Cutting a C₂₄H₁₆ non-Kekulé diradical with five hexagons into fragments: lower bounds in the extended Hubbard model

The molecule is C₂₄H₁₆, with the SMILES [CH2]c1cc2c3c(c4ccccc4cc3c1-c1ccccc1)[CH]C=C2. Its 24 carbons, numbered in that order, have one π orbital each, and the 28 bonds are 1–2–…–21, 22–23–24, 2–15, 4–24, 5–14, 6–22, 7–12 and 16–21. The Hamiltonian is H = −t Σ hᵢⱼ + U Σ nᵢ↑nᵢ↓ + V Σ (nᵢ − 1)(nⱼ − 1), where hᵢⱼ = Σσ (c†ᵢσ cⱼσ + h.c.) hops along a bond. Here t = 1, U = 4 and V = 1 on the bonds, so energies are in units of t.

We bound E₀, the lowest energy of this finite lattice model with 24 π electrons, using interacting pieces of at most six atoms.

Bounds are rounded outwards (lower ones down, upper ones up). Gaps and percentages come from the printed numbers.

From above, the best determinant found, with Sᶻ = 1, gives −15.851 and a matrix-product state of bond dimension 300 gives E₀ ≤ −18.198, with a hopping energy of −28.7. For a lower bound, put xᵢ = nᵢ − 1 and qᵢ = xᵢ²/2. Since Σxᵢ = 0, the on-site terms equal 4Σqᵢ. If H is cut into pieces, E₀ is at least the sum of their lowest eigenvalues, each taken over all electron numbers N and spins S (Anderson's bound).

Start with the bonds. Each term is shared equally among those of the 28 pieces that contain it. Like pieces share a row.

piece | how many | N, S | energy ≥
−h₁₂ + 4q₁ + (4/3)q₂ + x₁x₂ | 1 | 2, 0 | −1.3334
−h₂₃ + (4/3)q₂ + 2q₃ + x₂x₃ | 10 | 2, 0 | −1.6943
−h₂,₁₅ + (4/3)(q₂ + q₁₅) + x₂x₁₅ | 8 | 2, 0 | −1.8403
−h₈₉ + 2(q₈ + q₉) + x₈x₉ | 9 | 2, 0 | −1.5616

So E₀ ≥ −1.3334 − 10×1.6943 − 8×1.8403 − 9×1.5616 = −47.0532. The pieces' ground states disagree: ⟨q₂⟩ is 0.154 in {1, 2} but 0.229 in {2, 15} (the symmetry-averaged trial state has 0.157). Moving a little of a term to the piece where it contributes the higher energy raises the sum.

The next table tunes the shares, then adds a free-electron piece that spans the whole graph (its minimum is −Σ|one-electron levels|), and then lets overlapping pieces trade terms Sᵢ·Sⱼ, xᵢxⱼ and longer hops that cancel in the sum. A piece that lies inside a larger one is dropped. A linking piece is a bond that those rings miss, with its neighbours if that makes at most six.

pieces | how many | atoms in each | equal | tuned | free piece | trades | gap/hopping energy | seconds
bonds | 28 | 2 | −47.06 | −46.89 | −30.39 | −30.39 | 42% | 2.0
stars (an atom and its neighbours) | 23 | 3–4 | −26.12 | −22.20 | −22.20 | −21.99 | 13% | 3.2
connected triples | 41 | 3 | −29.43 | −26.31 | −24.47 | −24.36 | 21% | 7.6
hexagons with linking pieces | 7 | 4–6 | −23.90 | −22.59 | −21.88 | −21.70 | 12% | 16
connected sets of four | 70 | 4 | −29.49 | −21.74 | −21.74 | −20.96 | 9.6% | 90
bonds with all their neighbours | 27 | 4–6 | −25.73 | −21.18 | −21.18 | −20.11 | 6.7% | 64

For the bonds with all their neighbours, the three steps remove 60%, 0% and 14% of the equal shares' gap. The connected sets of four end above the hexagons with linking pieces, although the latter have up to six atoms.

Here is a whole certificate on the hexagons with linking pieces, with the shares from the column “free piece” rounded. A piece's slack is its mean in the trial state less its bound.

piece | copies | N, S | energy ≥ | slack
−h₁₂ − 0.7h₂₃ − 0.5h₂,₁₅ + 4q₁ + 4.2q₂ + 0.3q₃ + x₁x₂ + 0.5(x₂x₃ + x₂x₁₅) | 1 | 4, 1 | −1.524 | 0.134
−0.3h₂₃ − 0.6h₃₄ − 0.4h₄₅ − 0.2h₅,₁₄ − 0.1h₁₄,₁₅ − 0.1q₂ + 3.7q₃ + 2.4q₄ + 2.1q₅ + 0.8q₁₄ + 0.5x₂x₃ + x₃x₄ + 0.7x₄x₅ + 0.4x₅x₁₄ + 0.1x₁₄x₁₅ | 1 | 6, 0 | −1.025 | 0.542
−0.4h₂,₁₅ − 0.5(h₁₄,₁₅ + h₁₆,₁₇ + h₁₆,₂₁) − 0.9h₁₅,₁₆ − 0.1q₂ + 1.2q₁₄ + 4q₁₅ + 4.2q₁₆ + 0.3(q₁₇ + q₂₁) + 0.5x₂x₁₅ + 0.9x₁₄x₁₅ + x₁₅x₁₆ + 0.7(x₁₆x₁₇ + x₁₆x₂₁) | 1 | 6, 0 | −1.867 | 0.477
−0.1h₄₅ − 0.6(h₄,₂₄ + h₆,₂₂) − (h₂₂,₂₃ + h₂₃,₂₄) + 1.6q₄ + 1.7q₆ + 4(q₂₂ + q₂₃ + q₂₄) + 0.3x₄x₅ + x₄x₂₄ + x₆x₂₂ + x₂₂x₂₃ + x₂₃x₂₄ + 0.5x₅x₆ | 1 | 6, 0 | −2.325 | 0.311
−0.4h₅₆ − 0.3(h₅,₁₄ + h₆₇ + h₇,₁₂) − 0.6(h₁₂,₁₃ + h₁₃,₁₄) + 1.9q₅ + 2.3q₆ + 1.4q₇ + 1.7q₁₂ + 4q₁₃ + 2q₁₄ + 0.5x₅x₆ + 0.6x₅x₁₄ + x₆x₇ + x₁₂x₁₃ + x₁₃x₁₄ + 0.2x₇x₁₂ | 1 | 6, 0 | −1.649 | 0.822
−0.7(h₇₈ + h₁₁,₁₂) − 0.3h₇,₁₂ − 0.9h₈₉ − (h₉,₁₀ + h₁₀,₁₁) + 2.6q₇ + 4(q₈ + q₉ + q₁₀ + q₁₁) + 2.3q₁₂ + x₇x₈ + x₈x₉ + x₉x₁₀ + x₁₀x₁₁ + x₁₁x₁₂ + 0.8x₇x₁₂ | 1 | 6, 0 | −3.195 | 0.406
−0.5(h₁₆,₁₇ + h₁₆,₂₁) − (h₁₇,₁₈ + h₁₈,₁₉ + h₁₉,₂₀ + h₂₀,₂₁) − 0.2q₁₆ + 3.7(q₁₇ + q₂₁) + 4(q₁₈ + q₁₉ + q₂₀) + 0.3(x₁₆x₁₇ + x₁₆x₂₁) + x₁₇x₁₈ + x₁₈x₁₉ + x₁₉x₂₀ + x₂₀x₂₁ | 1 | 6, 0 | −3.734 | 0.128
−0.1(h₂,₁₅ + h₈₉ + h₁₅,₁₆) − 0.4(h₃₄ + h₄,₂₄ + h₆,₂₂ + h₇,₁₂ + h₁₂,₁₃ + h₁₃,₁₄ + h₁₄,₁₅) − 0.5(h₄₅ + h₅,₁₄) − 0.6h₅₆ − 0.7h₆₇ − 0.3(h₇₈ + h₁₁,₁₂) | 1 | free | −6.645 | 0.944

So E₀ ≥ −1.524 − 1.025 − 1.867 − 2.325 − 1.649 − 3.195 − 3.734 − 6.645 = −21.964. The slacks add up to 3.764, which is this certificate's gap up to rounding, and 25% of that lies in the free piece. The best entry in the table of all the cuts gives −20.11 ≤ E₀ ≤ −18.198.